A quantum dot of 23 unit cubes in four layers

Layer 1:
· · · · · ·
· · A B · ·
· · C · · ·
· · · · · ·

Layer 2:
· D E · · ·
· · F G · ·
· H I · · ·
J K · · · ·

Layer 3:
· L · · · ·
· M N O P Q
· R S · · ·
· T U · · ·

Layer 4:
· · · · · ·
· · V · · ·
· · W · · ·
· · · · · ·

Layers are stacked along z, with x to the right and y up the page. Bound the lowest eigenvalue λ of the continuum −∇² in the union of A to W, with ψ = 0 on its surface. Is the seven-point finite-difference eigenvalue a bound here?

Bounds are rounded outwards (lower ones down, upper ones up). Gaps come from the printed bounds.

Enlarging the dot lowers λ, so the enclosing 6×4×4 box gives λ ≥ π²(1/36 + 1/16 + 1/16) ≥ 1.507. The ball of the same volume 23, with a radius just under 1.7642, lies lower too (Faber–Krahn), so λ ≥ π²/1.7642² ≥ 3.171. Along a wall-to-wall chord of length ℓ, the kinetic energy is at least π²/ℓ² per unit probability. Summed over the axis-parallel chords through a point, 1/ℓ² is 1/25 + 1/16 + 1/9 = 769/3600 in N; 1/16 + 1/9 + 1/4 = 61/144 in F, I and S; 1/16 + 1/4 + 1/4 = 9/16 in A, R and T; 1/4 + 1/4 + 1/4 = 3/4 in H and K; 1/25 + 1/16 + 1 = 441/400 in M; 1/25 + 1/9 + 1 = 259/225 in O; and no less in B, C, D, E, G, J, L, P, Q, U, V and W. So λ ≥ 769π²/3600 ≥ 2.108.

A plane section, which costs at least its own lowest level (certified separately), can replace two of the chords. Each cube then pays for its section and for the chord normal to it.

normal | sections and their lower bounds | a cheapest cube | λ ≥
x | ACEFINSUVW 2.72; DHKLMRT 4.69; BGO 10.96; J, P, Q 19.73 | N: 2.72 + π²/25 | 3.11
y | ABFGMNOPQV 3.27; CHIRSW 4.48; JKTU 8.58; DEL 9.58 | M: 3.27 + π²/16 | 3.88
z | LMNOPQRSTU 3.40; DEFGHIJK 7.27; ABC 9.58; VW 12.33 | N: 3.40 + π²/16 | 4.01

The inscribed 1×2×4 box ACFINSVW gives λ ≤ 21π²/16 ≤ 12.96. A better trial state mixes the normalized ground states of four boxes, each extended by zero: u₁ on ACFINSVW (1×2×4, level 12.96), u₂ on ABFGNO (2×1×3, level 13.44), u₃ on MNRSTU (2×3×1, level 13.44) and u₄ on HIRS (2×1×2, level 14.81). Where they overlap, (∫uᵢuⱼ, ∫∇uᵢ·∇uⱼ) is (0.321, 1.79) for u₁u₂; (0.281, 1.18) for u₁u₃; (0.305, 1.70) for u₁u₄; (0.0408, −0.0111) for u₂u₃; (0.429, 2.60) for u₃u₄. These are rounded to the safe side, and ψ = 10u₁ + 5u₂ + 8u₃ + 6u₄ has ∫ψ² ≥ 383.108 and ∫|∇ψ|² ≤ 3845.832, so λ ≤ 10.04.

Hersch's method gives each shared face its own number p, and adds p∫ψ² over that face to the energy on one side and −p∫ψ² on the other, which changes nothing in total. Each cube then separates into intervals with these Robin coefficients at their ends (∞ at walls), and λ is at least the lowest cube's level. The table gives each interval's two coefficients and its ground state, with rounded constants and coordinates measured within the cube, and adds up the exact levels, each rounded down.

cube | x ends: ground state | y | z | level ≥
A | (∞, 1.6): sin(2.20x) | (0.7, ∞): sin(1.92(1−y)) | (∞, −1.5): sinh(1.29z) | 4.83 + 3.68 − 1.66 = 6.85
B | (−1.6, ∞): sinh(1.43(1−x)) | (∞, ∞): sin(πy) | (∞, −1.3): sinh(0.978z) | −2.04 + 9.86 − 0.96 = 6.86
C | (∞, ∞): sin(πx) | (∞, −0.7): sin(0.921y) | (∞, −2): sinh(1.92z) | 9.86 + 0.84 − 3.67 = 7.03
D | (∞, −2.3): sinh(2.25x) | (∞, ∞): sin(πy) | (∞, −0.1): sin(1.50z) | −5.06 + 9.86 + 2.26 = 7.06
E | (2.3, ∞): sin(2.35(1−x)) | (−2.9, ∞): sinh(2.88(1−y)) | (∞, ∞): sin(πz) | 5.50 − 8.31 + 9.86 = 7.05
F | (∞, 2.1): sin(2.31x) | (−0.4, 2.9): sin(0.845(1−y) + 0.28) | (1.5, −0.2): sin(0.829z + 0.50) | 5.33 + 0.71 + 0.68 = 6.72
G | (−2.1, ∞): sinh(2.03(1−x)) | (∞, ∞): sin(πy) | (1.3, 0.1): cos(1.01z − 0.91) | −4.12 + 9.86 + 1.01 = 6.75
H | (∞, −0.5): sin(1.17x) | (1.4, ∞): sin(2.15(1−y)) | (∞, −0.7): sin(0.921z) | 1.35 + 4.61 + 0.84 = 6.80
I | (0.5, ∞): sin(1.84(1−x)) | (∞, 0.4): sin(1.79y) | (2, −0.6): sin(0.369z + 0.18) | 3.37 + 3.20 + 0.13 = 6.70
J | (∞, −3.6): sinh(3.59x) | (∞, ∞): sin(πy) | (∞, ∞): sin(πz) | −12.93 + 9.86 + 9.86 = 6.79
K | (3.6, ∞): sin(2.53(1−x)) | (∞, −1.4): sinh(1.14y) | (∞, −0.3): sin(1.35z) | 6.39 − 1.31 + 1.82 = 6.90
L | (∞, ∞): sin(πx) | (−2.4, ∞): sinh(2.36(1−y)) | (0.1, ∞): sin(1.63(1−z)) | 9.86 − 5.56 + 2.66 = 6.96
M | (∞, −1.5): sinh(1.29x) | (−1.2, 2.4): sinh(1.11(1−y) + 0.50) | (∞, ∞): sin(πz) | −1.66 − 1.23 + 9.86 = 6.97
N | (1.5, 2.3): cos(1.67x − 0.73) | (0, ∞): cos(πy/2) | (0.2, 2.2): sin(1.22(1−z) + 0.51) | 2.79 + 2.46 + 1.49 = 6.74
O | (−2.3, 3.6): sinh(2.29(1−x) + 0.75) | (∞, ∞): sin(πy) | (−0.1, ∞): sin(1.50(1−z)) | −5.25 + 9.86 + 2.26 = 6.87
P | (−3.6, 3.6): exp(−3.6x) | (∞, ∞): sin(πy) | (∞, ∞): sin(πz) | −12.96 + 9.86 + 9.86 = 6.76
Q | (−3.6, ∞): sinh(3.59(1−x)) | (∞, ∞): sin(πy) | (∞, ∞): sin(πz) | −12.93 + 9.86 + 9.86 = 6.79
R | (∞, −0.6): sin(1.05x) | (1.1, 1.2): cos(1.39y − 0.67) | (0.7, ∞): sin(1.92(1−z)) | 1.10 + 1.91 + 3.68 = 6.69
S | (0.6, ∞): sin(1.88(1−x)) | (1.9, 0): cos(1.06(1−y)) | (0.6, 2.5): sin(1.44(1−z) + 0.52) | 3.53 + 1.12 + 2.07 = 6.72
T | (∞, 0.9): sin(1.99x) | (∞, −1.1): sinh(0.553y) | (0.3, ∞): sin(1.74(1−z)) | 3.97 − 0.31 + 3.03 = 6.69
U | (−0.9, ∞): sin(0.542(1−x)) | (∞, −1.9): sinh(1.80y) | (∞, ∞): sin(πz) | 0.29 − 3.24 + 9.86 = 6.91
V | (∞, ∞): sin(πx) | (−0.3, ∞): sin(1.35(1−y)) | (−2.2, ∞): sinh(2.14(1−z)) | 9.86 + 1.82 − 4.58 = 7.10
W | (∞, ∞): sin(πx) | (∞, 0.3): sin(1.74y) | (−2.5, ∞): sinh(2.46(1−z)) | 9.86 + 3.03 − 6.08 = 6.81

Hence λ ≥ 6.69, set by R and T, which beats the planes' 4.01. Subdividing tightens this. Each row below uses the optimal p on its grid for the lower bound, and Rayleigh–Ritz with piecewise triquadratic functions for the upper one. Graded parts grow as 1:3:5 from both ends.

parts per side | numbers p | functions | lower | upper | gap/upper | time
1 | 32 | 64 | 6.77 | 8.45 | 20% | 9 ms
2 equal | 404 | 936 | 7.26 | 8.24 | 12% | 50 ms
4 equal | 3824 | 9520 | 7.66 | 8.14 | 5.9% | 0.7 s
4 graded | 3824 | 9520 | 7.78 | 8.11 | 4.1% | 1.0 s
6 graded | 13572 | 34584 | 7.92 | 8.09 | 2.1% | 8.6 s

On a box, the seven-point Laplacian always underestimates λ. On this region it gives, in floating point:

spacing | inner points | eigenvalue | verdict
1/2 | 64 | 8.80 | too high
1/3 | 330 | 8.68 | too high
1/4 | 936 | 8.54 | too high
1/6 | 3720 | 8.38 | too high
1/8 | 9520 | 8.29 | too high

So it is not a lower bound here.